Bazley's bounds for two electrons on a sphere, with truncated Coulomb repulsion

Two electrons on the surface of a sphere in ℝ³ have H = −½(∇₁² + ∇₂²) + V, with V = 20/(1 + r) along the chord r, for unit radius. E is the lowest level of symmetry ¹D°, whose states are functions of r times (x₁y₂ − x₂y₁)(z₁ − z₂) + (x₁z₂ − x₂z₁)(y₁ − y₂).

Bounds are rounded outwards (lower ones down, upper ones up). Gaps come from the printed numbers.

Write the state as f(r) times the free state with orbital momenta 1 and 2. On f, H = 4 + K + V, and means ⟨…⟩ have the weight r⁵(4 − r²) on [0, 2]. Here Krᵏ = ¼k(k + 8) rᵏ − k(k + 4) rᵏ⁻², so Kr² = −12 + 5r² and Kr⁴ = −32r² + 12r⁴. ⟨Krᵏ⟩ = 0 and ⟨r⟩ = 32/21 give ⟨r²⟩ = 12/5, ⟨r³⟩ = 128/33, ⟨r⁴⟩ = 32/5, ⟨r⁵⟩ = 1536/143, ⟨r⁶⟩ = 128/7, ⟨r⁷⟩ = 2048/65, ⟨r⁸⟩ = 384/7 and ⟨r⁹⟩ = 8192/85.

K has eigenfunctions f₀ = 1, f₁ = 1 − (5/12)r² and f₂ = 1 − r² + (7/32)r⁴, at 0, 5 and 12, and ⟨f₁²⟩ = ⟨1 − (5/6)r² + (25/144)r⁴⟩ = 1 − 2 + 10/9 = 1/9 and ⟨f₂²⟩ = ⟨1 − 2r² + (23/16)r⁴ − (7/16)r⁶ + (49/1024)r⁸⟩ = 1 − 24/5 + 46/5 − 8 + 21/8 = 1/40. If P projects on the first n, Schwarz's inequality gives Bazley's V ≥ P(PV⁻¹P)⁻¹P. K plus this smaller operator is an n × n matrix with all other levels untouched, so its levels are lower bounds. V⁻¹ = (1 + r)/20 needs
⟨f₀|1 + r|f₀⟩ = ⟨1 + r⟩ = 1 + 32/21 = 53/21
⟨f₀|1 + r|f₁⟩ = ⟨1 + r − (5/12)r² − (5/12)r³⟩ = 1 + 32/21 − 1 − 160/99 = −64/693
⟨f₁|1 + r|f₁⟩ = ⟨1 + r − (5/6)r² − (5/6)r³ + (25/144)r⁴ + (25/144)r⁵⟩ = 73/273
⟨f₀|1 + r|f₂⟩ = ⟨1 + r − r² − r³ + (7/32)r⁴ + (7/32)r⁵⟩ = −16/3003
⟨f₁|1 + r|f₂⟩ = ⟨1 + r − (17/12)r² − (17/12)r³ + (61/96)r⁴ + (61/96)r⁵ − (35/384)r⁶ − (35/384)r⁷⟩ = −160/9009
⟨f₂|1 + r|f₂⟩ = ⟨1 + r − 2r² − 2r³ + (23/16)r⁴ + (23/16)r⁵ − (7/16)r⁶ − (7/16)r⁷ + (49/1024)r⁸ + (49/1024)r⁹⟩ = 40121/680680.
Normalized, V⁻¹ ≈ [[0.1262, −0.01385, −0.001685], [−0.01385, 0.1203, −0.01685], [−0.001685, −0.01685, 0.1179]], which is inverted before rounding.
n = 1 gives the level 20/(53/21) ≈ 7.925, but f₁ stays at 5, so only E − 4 ≥ 5.
For n = 2, inverting and adding K gives [[8.02596, 0.92398], [0.92398, 13.41687]], with lowest eigenvalue 10.721415 − √(2.695455² + 0.92398²) ≈ 7.872 < 12, so E − 4 ≥ 7.871.
For n = 3, inverting and adding K gives [[8.0333, 0.9601, 0.2520], [0.9601, 13.5950, 1.2422], [0.2520, 1.2422, 20.6640]], with lowest eigenvalue 7.872 < 21, so E − 4 ≥ 7.872.

Rayleigh–Ritz in the same functions gives upper bounds. Here are the bounds on E − 4, with gaps relative to V's shift of this level, about 7.87.
n | lower | upper | gap
1 | 5.000 | 8.035 | 39%
2 | 7.87199 | 7.87236 | 0.0047%
4 | 7.872105 | 7.872133 | 0.00036%
8 | 7.87212445 | 7.87212501 | 7.1×10⁻⁶%
16 | 7.8721249373 | 7.8721249426 | 6.7×10⁻⁸%
Altogether 11.8721249373 ≤ E ≤ 11.8721249426.